SU(2) electrons at fillings 1/3, 4/5 and 11/10 of the n = 1 Landau level, with softened Coulomb repulsion

Electrons with two degenerate flavours on the infinite plane are confined to the n = 1 Landau level, with ν particles per flux quantum. Lengths are in magnetic lengths ℓ, and energies in e²/ℓ. The Coulomb law is softened over a length 2. The pair potential is v(r) = 1/√(r² + 4), with transform v̂(k) = 2π exp(−2k)/k. The level's form factor is F = 1 − (1/2)x, with x = k². We bound ε, the least interaction energy per particle less the uniform mean field, over all flavour states, in this projected model.

Bounds are rounded outwards: lower ones and their terms down, and upper ones (the trial states' energies) up. Gaps and percentages come from the printed numbers.

The guiding centres Rⱼ have a structure factor s = ⟨|Σⱼ exp(ik·Rⱼ)|²⟩/N ≥ 0, averaged over angles and without the mean density's peak. Write x = k² and [f] = ∫s f exp(−x/2) dx. A particle has on average aₘ = 2ν − 2(−1)ᵐ + [Lₘ] ≥ 0 partners of relative angular momentum m, with Laguerre's Lₘ(x). Swapping a pair's flavours gives −(−1)ᵐ, so the SU(2) generators' structure factor, also nonnegative, has moments [Lₘ]′ = 3 − (3/2)aₘ for even m and −3 + (1/2)aₘ for odd m. Pairs of holes can't be negative in number either, so aₘ ≥ 12 − 12/ν for odd m and 4 − 4/ν for even m. With U = (1 − (1/2)x)² v̂/(4π), ε = ε₀ + [U]/2, where ε₀ = −½∫U exp(−x/2) dx = −0.172122, rounded down. Since s ≥ 0, any W ≤ U has [W] ≤ [U], and any Y ≥ 0 has [Y] ≥ 0. A certificate is a W whose moment the constraints bound from below. Interval arithmetic proves each inequality for all x > 0.

ν = 1/3.
W = 0.000748L₀ − 0.0000005L₁ + 0.0006905L₂ + 0.0004615L₃ + 0.0001485L₄ + 0.0000245L₅ = 0.0020725 − 0.0034815x + 0.003211x²/2 − 0.0013005x³/6 + 0.000271x⁴/24 − 0.0000245x⁵/120 ≤ U
Y = 0.000002L₀ − 0.000001L₁ + 0.000001L₂ − 0.000001L₃ + 0.000001L₄ − 0.000001L₅ = 0.000001 + 0.000003x − 0.000006x²/2 + 0.000007x³/6 − 0.000004x⁴/24 + 0.000001x⁵/120 ≥ 0

x | 0.5 | 1 | 2.1 | 2.5 | 4 | 8 | 9.5 | 15
U | 0.09670 | 0.01692 | 0.00005 | 0.00084 | 0.00458 | 0.00556 | 0.00480 | 0.00236
W | 0.00071 | −0.00001 | 0.00005 | 0.00044 | 0.00264 | 0.00556 | 0.00423 | −0.00384
Y | 2×10⁻⁶ | 2×10⁻⁶ | 2×10⁻⁶ | 2×10⁻⁶ | 0.00001 | 0.00002 | 0.00005 | 0.00120

So [W] − [Y]′ = 0.002182 − 0.004145ν + 0.000751a₀ + 0.000692a₂ + 0.000462a₃ + 0.00015a₄ + 0.000025a₅, and ε ≥ −0.17213 + 0.00040 = −0.17173.

ν = 4/5. No short certificate was found that gains much.

ν = 11/10. No short certificate was found that gains much.

Upper bounds come from Hartree–Fock states with full flavours and one partly filled. Uniform occupation f of a flavour gives its particles fε₀.

State | ν = 1/3 | ν = 4/5 | ν = 11/10
uniform occupation | −0.0573 | −0.13769 | −0.15803
stripes | −0.1538 (period 5.5) | −0.16508 (period 6.1) | −0.16787 (period 7.6)
triangular Wigner crystal | −0.1614 | −0.16924 (of holes) | −0.16999
triangular crystal of 2-particle bubbles | −0.1602 | −0.16550 (of holes) | −0.16588
triangular crystal of 3-particle bubbles | −0.1518 | – | –

Optimized lower bounds follow, first from the pair constraints up to a given m, and last with one group of them left out.

Constraints | ν = 1/3 | ν = 4/5 | ν = 11/10 | Time
s ≥ 0 alone | −0.1722 | −0.17213 | −0.17213 | –
m ≤ 1 | −0.1722 | −0.17213 | −0.17213 | 0.04 s
m ≤ 3 | −0.1718 | −0.17212 | −0.17213 | 0.1 s
m ≤ 5 | −0.1718 | −0.17212 | −0.17212 | 0.07 s
m ≤ 7 | −0.1718 | −0.17212 | −0.17212 | 0.07 s
m ≤ 11 | −0.1717 | −0.17211 | −0.17212 | 0.1 s
m ≤ 15 | −0.1717 | −0.17211 | −0.17212 | 0.2 s
m ≤ 19 | −0.1717 | −0.17211 | −0.17212 | 0.2 s
m ≤ 19 without aₘ ≥ 0 | −0.1722 | −0.17213 | −0.17212 | –
m ≤ 19 without the flavour channel | −0.1717 | −0.17211 | −0.17212 | –
m ≤ 19 without hole pairs | – | – | −0.17213 | –

With gaps relative to the best trial energy:
At ν = 1/3, −0.1717 ≤ ε ≤ −0.1614 (6.4%); at maximal polarization, the pair constraints of the one partly filled flavour give no better bound.
At ν = 4/5, −0.17211 ≤ ε ≤ −0.16924 (1.7%); at maximal polarization, the pair constraints of the one partly filled flavour give ε ≥ −0.17145.
At ν = 11/10, −0.17212 ≤ ε ≤ −0.16999 (1.3%); at maximal polarization, the pair constraints of the one partly filled flavour give ε ≥ −0.17040.

The first amplitudes at the relaxations' optima are uncertified, and 0 means under 0.0005. They're left out for ν = 4/5 and ν = 11/10.

m | 0 | 1 | 2 | 3 | 4 | 5 | 6 | 7
pseudopotential Vₘ | 0.323 | 0.287 | 0.260 | 0.237 | 0.217 | 0.201 | 0.187 | 0.176
ν = 1/3: aₘ with pair constraints | 0 | 0.37 | 0 | 0 | 0 | 1.22 | 4.20 | 1.23
in the best trial state | 0 | 0.28 | 0 | 1.40 | 0 | 2.08 | 0 | 1.52